Three bosons in a triple well, in one dimension

Three bosons (ħ = m = 1) move in the continuum on the whole line, in the potential v(x) = −5 exp(−(x + 2.5)²) − 6 exp(−x²) − 5.5 exp(−(x − 2.5)²). They have the Gaussian repulsion w(r) = 4 exp(−4r²). E is the lowest level, and E′ the second level.

Bounds, including those on v, orbital energies and Onsager's cost, are rounded outwards (lower ones down, upper ones up). Gaps come from the printed numbers.

Cutting the line at ±7 with Neumann conditions can only lower E, and v ≥ −0.001 outside. With one, two or three particles out there, their repulsion dropped and the rest bounded as below, the energy is at least −8.668 − 0.001 = −8.669, −4.574 − 2 × 0.001 = −4.576 or −3 × 0.001 = −0.003. So a lower bound for |x| < 7 holds on the whole line, up to −8.669.

Inside the cuts, orbitals 1 to 3 have energies of at least −4.5735, −4.0907, −3.6796. Dropping w gives E ≥ −3 × 4.5735 = −13.7205.

Onsager: w is positive definite, so the three particles with countercharges 0.3, 0.7 and 0.4 at −2.5, 0 and 2.5 have energy ≥ 0, self-terms included. In place of their repulsion, v gains 0.3w(|x + 2.5|) + 0.7w(|x|) + 0.4w(|x − 2.5|), at a cost of ½(3 + 0.3² + 0.7² + 0.4²)w(0) + 0.49w(2.5) + 0.12w(5) ≤ 7.481. The new levels inside the cuts give E ≥ −3 × 3.265 − 7.481 = −17.276, worse than dropping w.

A preliminary trial state gives E ≤ −12.35. Bazley's inequality w ≥ P[P(w + c)⁻¹P]⁻¹P − c holds for any projection P and shift c > 0. If P keeps the orbital products with energy under the cutoff −12.35 + 3c, all others stay at or above −12.35, and a finite matrix gives the bound. Projected singly, the pairs in the orbitals (1,1,1), even or odd under exchange, would trade means for harmonic means:
pair | number | ⟨w⟩ | 1/⟨1/(w + 0.3)⟩ − 0.3
(1,1) even | 3 | 1.825 | 0.606
First order is about −13.7205 + 3 × 1.825 ≈ −8.246. The cutoff −11.45 keeps nine states and gives −12.593. The best trial state's main configurations in the first eight orbitals have these uncertified weights.
orbitals | energy | in that matrix's lowest state | in the best trial state
(1,2,3) | −4.5735 − 4.0907 − 3.6796 = −12.3438 | 0.0900 | 0.8129
(1,1,3) | −2 × 4.5735 − 3.6796 = −12.8266 | 0.0335 | 0.0826
(1,1,2) | −2 × 4.5735 − 4.0907 = −13.2377 | 0.7522 | 0.0618
(2,2,3) | −2 × 4.0907 − 3.6796 = −11.8610 | 0.0015 | 0.0161
(1,1,1) | −3 × 4.5735 = −13.7205 | 0.1214 | 0.0082
(1,2,2) | −4.5735 − 2 × 4.0907 = −12.7549 | 0.0008 | 0.0068
(2,3,3) | −4.0907 − 2 × 3.6796 = −11.4499 | left out | 0.0045
all others | – | 0.0006 | 0.0071

Rayleigh–Ritz with walls at ±7 gives upper bounds, and gaps are relative to w's effect, 1.36.
c | cutoff | Neumann states | lower | upper | gap | time
0.3 | −11.45 | 9 | −12.60 | −12.31 | 21% | 90 ms
1 | −9.35 | 25 | −12.394 | −12.344 | 3.7% | 90 ms
2 | −6.35 | 93 | −12.365 | −12.352 | 0.96% | 0.12 s
3 | −3.35 | 233 | −12.3590 | −12.3551 | 0.29% | 0.18 s
7 | 8.65 | 1565 | −12.35627 | −12.35611 | 0.012% | 2.8 s
So −12.35627 ≤ E ≤ −12.35611. The trial state has ⟨Σw⟩ ≈ 0.0673 and largest natural occupations 1.415, 0.917, 0.665, 0.003, with 0.965, 1.045 and 0.990 particles nearest to x = −2.5, 0 and 2.5.

The same method encloses the other states.
state | bound without w (inside the cuts) | main orbitals and weight | lower | upper | minus E
second level | −13.2377 | (1,1,2), 77% | −11.691 | −11.674 | [0.66511, 0.68227]
third level | −12.8266 | (1,1,3), 77% | −11.259 | −11.241 | [1.09711, 1.11527]

Other repulsions give:
w | E | E′ − E
0.4 exp(−4r²) | [−13.2316, −13.2303] | [0.2369, 0.2420]
exp(−4r²) | [−12.857, −12.844] | [0.346, 0.374]
2 exp(−4r²) | [−12.502, −12.481] | [0.196, 0.236]
6 exp(−4r²) | [−12.3360, −12.3333] | [1.0953, 1.1710]